Choosing N-representability conditions beyond P, Q and G: 7 electrons in 6 orbitals of the radical O[C]=NS

The radical CH₂NOS (SMILES O[C]=NS). Bond lengths in Å: O–C 1.29; C–N 1.25. We keep 7 electrons in 6 delocalized ROHF/6-31G* orbitals of the doublet, named by their main parts, and freeze the other 32. Filled in the mean field: 1 = σ(O–C), 2 = p(O) + π(C–N), 3 = p(O) − π(C–N). Half filled: 4 = sp(C) − p(N). Empty: 5 = π*(C–N), 6 = σ*(O–C).

H = Σ h_pq E_pq + ½ Σ (pq|rs)(E_pq E_rs − δ_qr E_ps), where E_pq = a_p†a_q + b_p†b_q, and a and b annihilate up and down electrons. Our bounds are for this finite model, defined by these rounded integrals, with h_pq = h_qp, (pq|rs) = (qp|rs) = (rs|pq) and all others zero. Repulsion integrals under 10 were replaced by their mean field. All energies are in millihartree.
h11 = −4371, h22 = −3344, h33 = −2687, h44 = −2726, h55 = −2589, h66 = −2897, h14 = 83, h16 = −169, h23 = −265, h24 = −1, h25 = −33, h34 = −15, h35 = 313, h45 = −8, h46 = 166
(11|11) = 873, (11|22) = 603, (11|33) = 387, (11|44) = 449, (11|55) = 457, (11|66) = 729, (22|22) = 565, (22|33) = 385, (22|44) = 363, (22|55) = 400, (22|66) = 543, (33|33) = 471, (33|44) = 364, (33|55) = 447, (33|66) = 403, (44|44) = 550, (44|55) = 462, (44|66) = 467, (55|55) = 523, (55|66) = 485, (66|66) = 688
(12|12) = 64, (13|13) = 12, (14|14) = 32, (15|15) = 20, (16|16) = 164, (23|23) = 123, (24|24) = 10, (25|25) = 67, (26|26) = 27, (34|34) = 11, (35|35) = 113, (36|36) = 12, (45|45) = 35, (46|46) = 35, (56|56) = 32
(11|14) = −50, (11|16) = 77, (11|23) = 119, (11|35) = −107, (11|46) = −72, (22|14) = −38, (22|16) = 83, (22|23) = 123, (22|25) = −36, (22|35) = −81, (22|46) = −44, (33|23) = −44, (33|25) = −22, (33|35) = 59, (33|46) = 11, (44|14) = 42, (44|16) = −61, (44|23) = −32, (44|25) = 61, (44|34) = 15, (44|35) = −41, (55|14) = 16, (55|16) = −61, (55|23) = −55, (55|25) = 46, (66|14) = −32, (66|16) = 21, (66|23) = 66, (66|25) = 23, (66|35) = −90, (66|46) = −35
(12|13) = 20, (12|15) = 10, (12|26) = 12, (12|34) = −10, (12|36) = 22, (12|45) = 17, (12|56) = −32, (13|26) = 14, (14|16) = −43, (14|23) = −28, (14|25) = 23, (15|26) = −18, (15|45) = 14, (15|56) = −19, (16|23) = 87, (16|25) = −70, (16|35) = −12, (16|46) = −33, (23|25) = −44, (23|35) = −68, (23|46) = −37, (24|45) = 12, (25|35) = −32, (34|35) = −10, (35|46) = 22, (36|56) = −13, (45|56) = −13

How cheaply can we bound the energy E of the lowest doublet to within 1.5? The variational 2-RDM (two-electron reduced density matrix) lower bound, or bootstrap, is a semidefinite program. Its unknowns are the one- and two-body moments (expectation values), and it minimizes ⟨H⟩ under conditions that the true state meets. The moments that it finds, the minimizer, need not be those of any state. They can be taken real, and averaged over spin rotations. For an open shell, averaging over rotations makes the program smaller but the bound weaker. We start with the sum rules ⟨N⟩ = 7, ⟨E_pq N⟩ = 7⟨E_pq⟩ and ⟨S²⟩ = ¾, and with ⟨O†O⟩ ≥ 0 for every O that removes two electrons (the P condition), adds two (Q) or moves one (G). At each step we try further conditions, going on to larger ones, up to a limit, if none gains much. We shortlist them by their results, and from that list keep the cheapest that meets the target, or else the cheapest that gains at least three quarters as much as the best.

For orbital 1, say, α1 = a1†a1, β1 = b1†b1, α1′ = 1 − α1, n1 = E11, m1 = 2 − n1, q1 = n1 − 1, S1 is its spin, and z1, s1 and d1 project on zero, single and double occupation. A configuration lists the number of electrons in each orbital. The upper bound comes from a truncated configuration-interaction (CI) trial state, here CISD (up to two electrons moved from 222100), at −14260.76. Its main configurations, with their weights rounded down, are 222100 96.8%, 220120 1.5%, 022102 0.33%, 112111 0.31%, 211120 0.28%, 212110 0.21%. We build several such states with the help of full CI, which is affordable here, and pick one with a small error. Full CI also guides the search, by showing how much is left to gain. Numbers are computed in floating point unless they are called proved. Proved bounds are rounded outwards. Unproved energies and gains can be off by 1 in their last digit, as we round them so that they add up. Working uses the printed numbers, an expectation value given without working uses the unrounded moments, and a 0 may be a small number rounded.

Step 1. P, Q and G give −14268.06, which leaves a gap of 7.30. We show a few of the moments, rounded, in units of 10⁻⁴. We mostly pick ones that differ a lot from the trial state's, or that a test below depends on.
moment | meaning | trial state | minimizer
q4 | excess electrons in orbital 4 | 0 | 66
m3n5 | holes in orbital 3 times electrons in π*(C–N) | 688 | 857
m3q4 | holes in orbital 3 times excess electrons in orbital 4 | −2 | 146
S2·S4 | spin correlation of orbital 2 and orbital 4 | −15 | −73
E53² | a pair from orbital 3 to π*(C–N) | −2448 | −2673
E61² | a pair from σ(O–C) to σ*(O–C) | −1133 | −1286
E42E54 | electrons from orbital 2 to orbital 4 and from orbital 4 to π*(C–N) | −611 | −1353
Against the trial state, the minimizer changes the terms of H that move no electrons by +11.3. Among the others, it saves most on moving a pair from orbital 3 to π*(C–N) (−2.5), then a pair from σ(O–C) to σ*(O–C) (−2.5), then two electrons from σ(O–C) and orbital 2 to π*(C–N) and σ*(O–C) (−2.5).

Erdahl's T1 condition is ⟨O†O + OO†⟩ ≥ 0 for any sum O of products of three annihilators. The three-body terms cancel. T2 is like T1, but for products of a creator followed by two annihilators. The negative eigenvalues of the whole T1 matrix, over spin orbitals, add up to −1095 in those units, with most weight on products of the orbitals 345 (17%), 156 (9%), 256 (7%) and 255 (7%). Those of T2 add up to −5351, led by 5†45 (5%), 3†25 (4%), 5†25 (4%) and 4†35 (3%).

To find the numbered tests, we scan thousands of simple inequalities at the minimizer, and pick a few that it breaks, favouring short ones with a large estimated gain. For contrast, we sometimes add one that it meets.

(1) Let T = S1 + S2 + S4, the spin of orbitals 1, 2 and 4, and X = s4 − s1 − s2. If just 4 is singly occupied, X = 1 and a spin is left over, so T² ≥ ¾. Otherwise X ≤ 0. So T² ≥ ¾X.
⟨T² − ¾X⟩ = ⟨(3/2) s1 + (3/2) s2 + 2 S1·S2 + 2 S1·S4 + 2 S2·S4⟩ = (3/2)(49) + (3/2)(98) + 2(−19) + 2(−10) + 2(−73) = 16.5, so it holds. The trial state gives 140.

(2) This tests the amplitude for moving an electron from orbital 2 to π*(C–N) with the T2 operators u = E45a3, v = E43a5 and w = E42a3, writing (u,v) for ⟨u†v + vu†⟩.
(u,u) = ⟨½ m3 + ½ n5 + ½ m3q4 − ½ m3n5 − ½ q4n5 − 2 S4·S5⟩ = −22, which is already impossible
(v,v) = ⟨½ m3 + ½ n5 + ½ m3q4 − ½ m3n5 − ½ q4n5 − 2 S3·S4⟩ = −10, which is already impossible
(w,w) = ⟨1 − ½ m2 − ½ m3 − q4 + ½ m2m3 + ½ m2q4 + ½ m3q4 − 2 S2·S4⟩ = 9938
(u,v) = ⟨−¼ m3 − ¼ n5 − ¼ m3q4 + ¼ m3n5 + ¼ q4n5 + S3·S4 − S3·S5 + S4·S5⟩ = 65
(u,w) = ⟨E52 − ½ E52m3 + E42E54⟩ = −842
(v,w) = ⟨−½ E52 + ½ E53E32 − ½ E42E54⟩ = 428
For O = 10u − 5v + w, (O,O) = 100(−22) + 25(−10) + 9938 − 100(65) + 20(−842) − 10(428) = −20132, which is impossible. The trial state gives 15801.

(3) An odd number of electrons in orbitals 2, 3, 4 and 5 leaves a net spin. With Y = m2 + m3 − q4 − n5 and T = S2 − S3 + S4 − S5, Y + 2Tz is odd, so its square is at least 1, and averaging over rotations gives 3Y² + 4T² ≥ 3.
⟨Y²⟩ = ⟨1 + m2 + m3 + n5 + 2 z2 + 2 z3 − s4 + 2 d5 + 2 m2m3 − 2 m2q4 − 2 m2n5 − 2 m3q4 − 2 m3n5 + 2 q4n5⟩ = 10000 + 186 + 439 + 549 + 2(44) + 2(194) − 9922 + 2(255) + 2(142) − 2(53) − 2(333) − 2(146) − 2(857) + 2(140) = 24
⟨T²⟩ = ⟨¾ s2 + ¾ s3 + ¾ s4 + ¾ s5 − 2 S2·S3 + 2 S2·S4 − 2 S2·S5 − 2 S3·S4 + 2 S3·S5 − 2 S4·S5⟩ = ¾(98) + ¾(52) + ¾(9922) + ¾(38) − 2(−11) + 2(−73) − 2(−24) − 2(39) + 2(−15) − 2(45) = 7308.5
⟨3Y² + 4T² − 3⟩ = 3(24) + 4(7308.5) − 30000 = −694, which is impossible. The trial state gives 793. Mixing in 694/1487 ≈ 47% of the trial state would repair it, so alone it can close at most that much of the gap.

T2′ extends T2 by letting each of its two squares add its own single annihilators, on any of the same orbitals, to O. Braces limit O to some orbitals. Three sets in braces give the orbitals for each of O's three factors. Doublet or quartet limits O to that spin. We can ask that a few orbitals have a positive reduced density matrix, with only the electron numbers and spins that the other orbitals can complete. Its higher moments are new unknowns, shared with any other condition on those orbitals. A triangle inequality says that the probabilities of an occupation pattern on three spin orbitals and of its opposite have a nonnegative sum.
A condition's cost is its number of Lagrange multipliers: one for an equation or inequality, and r(r + 1)/2 for each spin block with r rows, which makes 2034 for P, Q and G. Its least eigenvalue is that of its matrix at the current minimizer, in the moments' units, with a row for each distinct product of operators. Its gain is the rise in the bound when we add it and solve again. A density matrix has a row for each allowed state. Higher moments are chosen to make the least eigenvalue as large as possible, even where kept conditions share them.
To search for good orbitals for a type of condition, we estimate the gains of many choices, solve with up to three of the most promising, and list the best. Other candidates may just take the orbitals of a numbered test. In all we solve with 18 conditions, and list 10.
condition | cost | least eigenvalue | gain
(3) alone | 1 | – | 0.17
(2) with any coefficients | 6 | −165 | 0.37
T2 on {4}†{3}{2,5} | 13 | −59 | 0.39
quartet T2 on {2,4,5} | 45 | −26 | 0.29
(1) for every choice of orbitals | 60 | – | 0.00
T1 on {4}{2,3,5}{2,4,5} | 72 | −77 | 0.68
T2′ on {4,5} | 81 | −42 | 0.10
density matrices of {2,4,5} and {3,4,5} | 208 | −8.3 | 1.21
quartet T2 on {1,3,4,5}†{1,5,6}{2,5,6} | 300 | −19 | 0.45
all triangle inequalities | 440 | −11 | 0.10
We keep the density matrices of {2,4,5} and {3,4,5}, and the gap falls to 6.09.

Step 2.
moment | meaning | trial state | minimizer
d6 | σ*(O–C) doubly occupied | 38 | 61
q4 | excess electrons in orbital 4 | 0 | 43
n5n6 | electrons in π*(C–N) times electrons in σ*(O–C) | 38 | 148
E61² | a pair from σ(O–C) to σ*(O–C) | −1133 | −1285
E53E64 | electrons from orbital 3 to π*(C–N) and from orbital 4 to σ*(O–C) | −313 | −839

The negative eigenvalues of T1 add up to −925, led by 156 (10%), 146 (9%), 345 (8%) and 356 (7%). Those of T2 add up to −4107, led by 5†16 (4%), 6†56 (4%), 3†16 (3%) and 4†16 (3%).

(4) This tests the amplitude for moving two electrons from orbitals 3 and 4 to π*(C–N) and σ*(O–C) with the T2 operators u = b6†a5a6, v = b1†a1a5 and w = b6†a3a4.
(u,u) = ⟨α5α6β6′ + α5′α6′β6⟩ = ⟨½ n6 − d6 + ⅔ S5·S6⟩ = ½(152) − 61 + ⅔(−21) = 1
(v,v) = ⟨α1β1′α5 + α1′β1α5′⟩ = ⟨½ m1 − z1 + ⅔ S1·S5⟩ = ½(144) − 49 + ⅔(11) ≈ 30
(w,w) = ⟨α3α4β6′ + α3′α4′β6⟩ = ⟨½ − ¼ m3 + ½ q4 − ¼ n6 − ¼ m3q4 + ¼ m3n6 − ¼ q4n6 + ⅓ S3·S4 + ⅓ S3·S6 + ⅓ S4·S6⟩ = 5000 − ¼(431) + ½(43) − ¼(152) − ¼(56) + ¼(88) − ¼(15) + ⅓(8) + ⅓(0) + ⅓(2) ≈ 4883
(u,v) = ⟨a1†b6†b1a6⟩ = ⟨−⅔ S1·S6⟩ = −⅔(−22) ≈ 14.7
(u,w) = ⟨a5†a6†a4a3⟩ = ⟨⅙ E53E64 − ⅙ E63E54⟩ = ⅙(−839) − ⅙(539) ≈ −230
(v,w) = 0
For O = 20u − 7v + w, (O,O) = 400(1) + 49(30) + 4883 − 280(14.7) + 40(−230) − 14(0) = −6563, which is impossible. The trial state gives 4665.

(5) The spin of σ*(O–C) can't pair fully with σ(O–C) and π*(C–N) at once. They have spin j ≤ 1, and its product with a spin ½ is at least −(j + 1)/2. So S6·(S1 + S5) ≥ −s6.
⟨s6 + S1·S6 + S5·S6⟩ = 30 + (−22) + (−21) = −13, which is impossible. The trial state gives 11.2. So alone it can close at most 13/24.2 ≈ 54% of the gap.

(6) Let T = S1 + S6, the spin of σ(O–C) and σ*(O–C), and R = S − T. They must couple to spin ½, so T·S = ½(S² + T² − R²) is 0 if T² = 0, and otherwise has these ranges: T² = ¾, −¼ to ¾; T² = 2, −½ to 1. So T² − T·S ≥ 0.
⟨T·R⟩ = ⟨S1·S2 + S1·S3 + S1·S4 + S1·S5 + S2·S6 + S3·S6 + S4·S6 + S5·S6⟩ = −4
With T·S = T² + T·R, ⟨T² − T·S⟩ = ⟨−T·R⟩ = 4, so it holds. The trial state gives 7.7.

We solve with 32 conditions, and list 12. From a long list like this one we also drop some at random, but never the best of all.
condition | cost | least eigenvalue | gain
(5) alone | 1 | – | 0.08
(4) with any coefficients | 6 | −15 | 0.28
T1 on {4}{2,3,5}{2,4,5} | 72 | −6.8 | 0.01
density matrix of {1,5,6} | 104 | −0.48 | 0.15
quartet T2 on {1,2,3,4,5,6}†{1,6}{5,6} | 171 | −16 | 0.46
T1 on {1}{1,2,5,6}{1,3,4,6} | 289 | −23 | 0.48
quartet T2 on {1,4,5,6} | 300 | −16 | 0.50
all triangle inequalities | 440 | −1.9 | 0.01
T1 on {1,3,4,5,6} | 875 | −29 | 0.83
quartet T2 on {1,2,4,5,6}†{1,3,5,6}{2,3,5,6} | 1275 | −23 | 1.18
density matrices of {1,4,5,6} and {3,4,5,6} | 1692 | −1.4 | 2.48
T2 on {1,3,4,5,6}†{1,6}{1,4,5} | 1865 | −27 | 1.36
The last addition has cut the gain of T1 on {4}{2,3,5}{2,4,5} from 0.68 to 0.01. We keep the density matrices of {1,4,5,6} and {3,4,5,6}, and the gap falls to 3.61.

Step 3.
moment | meaning | trial state | minimizer
m3 | holes in orbital 3 | 350 | 402
n5 | electrons in π*(C–N) | 475 | 532
m1n6 | holes in σ(O–C) times electrons in σ*(O–C) | 179 | 217
n5n6 | electrons in π*(C–N) times electrons in σ*(O–C) | 38 | 100
E61² | a pair from σ(O–C) to σ*(O–C) | −1133 | −1239

The negative eigenvalues of T1 add up to −290, led by 256 (9%), 356 (9%), 255 (8%) and 146 (8%). Those of T2 add up to −1588, led by 2†35 (4%), 2†16 (4%), 3†25 (3%) and 3†16 (3%).

(7) This tests the amplitude for moving two electrons from σ(O–C) and π*(C–N) to orbital 2 and σ*(O–C) with the T2 operators u = a5†a1a6, v = b1†a1b2, w = b2†a1b1 and x = b5†a1b6.
(u,u) = ⟨α1α5′α6 + α1′α5α6′⟩ = ⟨½ n6 + ¼ m1n5 − ¼ m1n6 − ¼ n5n6 − ⅓ S1·S5 + ⅓ S1·S6 − ⅓ S5·S6⟩ = 8
(v,v) = ⟨α1β1′β2 + α1′β1β2′⟩ = ⟨½ m1 − z1 − ⅔ S1·S2⟩ = 30
(w,w) = ⟨α1β1β2′ + α1′β1′β2⟩ = ⟨½ m2 + z1 − ½ m1m2⟩ = 91
(x,x) = ⟨α1β5′β6 + α1′β5β6′⟩ = ⟨½ n6 + ¼ m1n5 − ¼ m1n6 − ¼ n5n6 + ⅓ S1·S5 − ⅓ S1·S6 − ⅓ S5·S6⟩ = 25
(u,v) = ⟨a6†b1†b2a5⟩ = ⟨⅓ E12E65 + ⅙ E62E15⟩ = 13
(u,w) = ⟨a6†b2†b1a5⟩ = ⟨⅓ E21E65 + ⅙ E61E25⟩ = 19
(u,x) = ⟨a5†b6†b5a6⟩ = ⟨−⅔ S5·S6⟩ = 3
(v,w) = 0
(v,x) = ⟨b1†b6†b5b2⟩ = ⟨⅙ E12E65 − ⅙ E62E15⟩ = 5
(w,x) = ⟨b2†b6†b5b1⟩ = ⟨⅙ E21E65 − ⅙ E61E25⟩ = 39
For O = 2u − v − w + x, (O,O) = 4(8) + 30 + 91 + 25 − 4(13) − 4(19) + 4(3) + 2(0) − 2(5) − 2(39) = −26, which is impossible. The trial state gives 57. So alone it can close at most 26/83 ≈ 31% of the gap.

We solve with 11 conditions, and list 6.
condition | cost | least eigenvalue | gain
(7) alone | 1 | – | 0.04
density matrices of {1,2,3}, {1,2,6} and {2,3,5} | 312 | −0.66 | 0.41
T2′ on {2,3,5} | 606 | −2.6 | 0.02
density matrix of {1,2,5,6} | 846 | −0.36 | 0.95
quartet T2 on {1,2,3,4,5} | 1275 | −13 | 0.26
T1 on {2,3,5}{1,2,3,6}{1,2,4,5,6} | 1901 | −20 | 0.87
We keep the density matrix of {1,2,5,6}, and the gap falls to 2.66.

Step 4.
moment | meaning | trial state | minimizer
m3 | holes in orbital 3 | 350 | 400
n5 | electrons in π*(C–N) | 475 | 526
s4 | orbital 4 singly occupied | 9981 | 9957
E53² | a pair from orbital 3 to π*(C–N) | −2448 | −2583
E61² | a pair from σ(O–C) to σ*(O–C) | −1133 | −1208
Against the trial state, the minimizer changes the terms of H that move no electrons by +6.18. Among the others, it saves most on moving a pair from orbital 3 to π*(C–N) (−1.53), then a pair from σ(O–C) to σ*(O–C) (−1.23), then two electrons from σ(O–C) and orbital 2 to π*(C–N) and σ*(O–C) (−0.93).

The negative eigenvalues of T1 add up to −157, led by 256 (15%), 146 (10%), 356 (10%) and 345 (8%). Those of T2 add up to −772, led by 2†35 (6%), 2†25 (4%), 3†16 (4%) and 3†25 (4%).

We solve with 24 conditions, and list 12.
condition | cost | least eigenvalue | gain
density matrices of {1,2,3}, {1,2,4} and {2,3,5} | 312 | −0.41 | 0.15
density matrices of {1,2,3}, {1,2,4}, {1,3,4} and {2,3,5} | 416 | −0.41 | 0.15
all triangle inequalities | 440 | 5.0 | 0.00
density matrix of {2,3,4,5} | 846 | −0.31 | 0.38
quartet T2 on {2,3,4,5}†{1,3,4,5,6}{2,3,4,5,6} | 1830 | −9.0 | 0.28
T1 on {2,3,5}{1,2,3,6}{1,2,4,5,6} | 1901 | −11 | 0.26
all of T1 | 2695 | −14 | 0.35
quartet T2 on {2,3,4,5,6}†{1,3,4,5,6}{2,3,4,5,6} | 2850 | −10 | 0.35
T2′ on {2,3,4,5} | 2928 | −11 | 0.11
quartet T2 | 4095 | −11 | 0.43
T2′ on {1,2,3,4,5}†{1,2,3}{3,4,5,6} | 9668 | −18 | 0.46
T2′ on {2,3,4,5,6} | 10455 | −21 | 0.47
We keep the density matrix of {2,3,4,5}, and the gap falls to 2.28.

Step 5.
moment | meaning | trial state | minimizer
m3 | holes in orbital 3 | 350 | 394
n5 | electrons in π*(C–N) | 475 | 529
m3n5 | holes in orbital 3 times electrons in π*(C–N) | 688 | 764
E53² | a pair from orbital 3 to π*(C–N) | −2448 | −2576
E61² | a pair from σ(O–C) to σ*(O–C) | −1133 | −1208

The negative eigenvalues of T1 add up to −97, led by 146 (17%), 256 (15%), 356 (14%) and 156 (9%). Those of T2 add up to −436, led by 1†35 (5%), 2†35 (5%), 4†16 (4%) and 3†16 (3%).

We solve with 7 conditions, and list 6.
condition | cost | least eigenvalue | gain
density matrices of {1,2,3}, {1,2,4}, {1,3,4} and {1,3,5} | 416 | 0.05 | 0.02
density matrix of {1,2,4,5} | 846 | −0.13 | 0.33
all of T1 | 2695 | −9.1 | 0.23
quartet T2 on {2,3,4,5,6}†{1,3,4,5,6}{2,3,4,5,6} | 2850 | −5.0 | 0.14
quartet T2 | 4095 | −6.5 | 0.22
T2′ on {2,3,4,5,6} | 10455 | −9.9 | 0.17
We keep the density matrix of {1,2,4,5}, and the gap falls to 1.95.

We stop here, as the program now has too many unknowns.

These five additions cost 4438, and fall short of the target. Leaving out each addition in turn would lose 0.00, 2.22, 0.73, 0.49 and 0.33. For comparison, P, Q and G would leave 3.65 with all of T1 at a cost of 2695, or 1.12 with all of T2′ at a cost of 30201.

For the member of the multiplet with Sz = S, which S₊ annihilates, instead of the average over rotations, P, Q and G alone would cost 5772 and leave an energy gap of 3.38.

For the conditions that we kept, the Lagrange multipliers write H as a constant plus terms with nonnegative expectation values (a sum-of-squares certificate, too long to print). Rounding them and the trial state, checking in exact arithmetic and rounding the result outwards proves −14262.72 ≤ E ≤ −14260.76.
Evaluating the certificate in the trial state shows where the remaining gap is, rounded so as to add up: 0.02 in P, 0.28 in Q, 1.01 in G, 0.23 in the density matrices of {1,4,5,6} and {3,4,5,6}, 0.16 in the density matrix of {1,2,5,6}, 0.18 in the density matrix of {2,3,4,5} and 0.07 in the density matrix of {1,2,4,5}. The other condition has under 0.01. Full CI gives −14261.71, so 0.95 of the gap is the trial state's own error.